Certifying the spin gap of a C₂₄H₁₈ hydrocarbon with four hexagons in the Hubbard model

The molecule is C₂₄H₁₈, with the SMILES C(=C(c1ccccc1)c1ccccc1)c1ccc2ccccc2c1. Its 24 carbons, numbered in that order, have one π orbital each, and the 27 bonds are 1–2–…–8, 9–10–11–12–13–14, 15–16–…–24, 1–15, 2–9, 3–8, 9–14, 15–24 and 18–23. The Hamiltonian is H = −t Σ hᵢⱼ + U Σ nᵢ↑nᵢ↓, where hᵢⱼ = Σσ (c†ᵢσ cⱼσ + h.c.) hops along a bond. Here t = 1 and U = 2, so energies are in units of t.

For 24 π electrons in this finite lattice model, E(M) is the lowest energy with Sᶻ = M, that is, with total spin at least M. Is the ground state a singlet, and by what margin?

Bounds are rounded outwards (lower ones down, upper ones up). Gaps and percentages come from the rounded numbers.

The Hückel levels are ±2.394, ±2.277, ±2, ±1.801, ±1.494, ±1.315, ±1.110, ±1 (three times), ±0.696 and ±0.402, so 24 free electrons close a shell below a gap of 0.804. Atoms 1, 3, 5, 7, 9, 11, 13, 16, 18, 20, 22 and 24 form one sublattice, against 12 in the other, so Lieb's theorem gives S = 0, but not the size of the gap.

Free electrons have −32.98 at M = 0 and −32.17 at M = 1. With the interaction, matrix-product states of bond dimension 200 give E(0) ≤ −22.552 and E(1) ≤ −21.932.

The trial states suggest Δ = E(1) − E(0) ≈ 0.620, but a positive lower bound on Δ needs a lower bound on E(1) above −22.552. We minimize ⟨H⟩ over moments for which ⟨A†B⟩ is a positive semidefinite matrix, and verify the dual solution in interval arithmetic. The sector enters as ⟨A†Z⟩ = 0 for Z = Σnᵢ − 24 and, for M = 1, the total Sᶻ − 1. Moments are averaged over particle–hole conjugation and the eight permutations of the atoms that preserve H. Rung 0 draws A and B from 1, cᵢσ, nᵢ, nᵢ↑nᵢ↓, cᵢ↑cᵢ↓ and the spins Sᵢ, and each later rung adds a family, all together with adjoints, spin-rotated images and i ↔ j.

rung | added | moments | seconds | E(0) ≥ | E(1) ≥ | Δ ≥ | Δ ≤
0 | – | 617 and 1090 | 1.3 | −32.980 | −32.175 | −9.623 | 11.048
1 | nᵢ↓cᵢ↑ on the 24 atoms | 808 and 1483 | 2.7 | −23.522 | −23.140 | −0.588 | 1.590
2 | Sᶻᵢcⱼ↑ + S⁻ᵢcⱼ↓ on the 27 bonds | 1604 and 3148 | 18 | −23.009 | −22.533 | 0.019 | 1.077

Rung 2 is the first to prove Δ > 0, and the last bracket is 171% as wide as the expected gap. So the ground state is a singlet, and these bounds put every other spin at least 0.019 higher. The differences of each rung's two lower bounds, 0.382 and 0.476 from rung 1 on, are only estimates. At rung 1, a rotation-invariant mixture with only ⟨S²⟩ ≥ 2 has 808 moments and gives E(1) ≥ −23.522, a loss of 0.382.

Some uncertified moments at rung 2, beside the symmetry-averaged trial states', are:

moment | M = 0, optimum | M = 0, trial | M = 1, optimum | M = 1, trial
⟨Sᶻ₁⟩ | 0.000 | 0.000 | 0.149 | 0.207
⟨Sᶻ₂⟩ | 0.000 | 0.000 | 0.104 | 0.177
⟨Sᶻ₃⟩ | 0.000 | 0.000 | 0.012 | −0.011
⟨Sᶻ₄⟩ | 0.000 | 0.000 | 0.051 | 0.066
⟨Sᶻ₅⟩ | 0.000 | 0.000 | 0.001 | −0.023
⟨Sᶻ₆⟩ | 0.000 | 0.000 | 0.056 | 0.070
⟨Sᶻ₁₅⟩ | 0.000 | 0.000 | 0.020 | 0.008
⟨Sᶻ₁₆⟩ | 0.000 | 0.000 | 0.030 | 0.025
⟨h₁₂⟩ | 1.318 | 1.428 | 0.967 | 0.734
⟨h₁,₁₅⟩ | 0.925 | 0.841 | 1.080 | 1.176
⟨h₂₃⟩ | 0.805 | 0.738 | 0.917 | 0.943
⟨h₃₄⟩ | 1.140 | 1.170 | 1.070 | 1.071
⟨h₄₅⟩ | 1.279 | 1.285 | 1.285 | 1.312
⟨h₅₆⟩ | 1.235 | 1.248 | 1.202 | 1.213
⟨h₁₅,₁₆⟩ | 1.026 | 1.032 | 1.004 | 0.934
⟨h₁₅,₂₄⟩ | 1.180 | 1.247 | 1.000 | 0.974

For other values of U the first rungs give these lower bounds on Δ.

U | E(0) ≤ | E(1) ≤ | difference | rung 1 | rung 2
1 | −27.327 | −26.626 | 0.701 | 0.229 | 0.443
4 | −15.404 | −15.003 | 0.401 | −2.009 | −0.882
8 | −8.651 | −8.473 | 0.178 | −2.453 | −1.218
16 | −4.484 | −4.399 | 0.085 | −1.642 | −0.796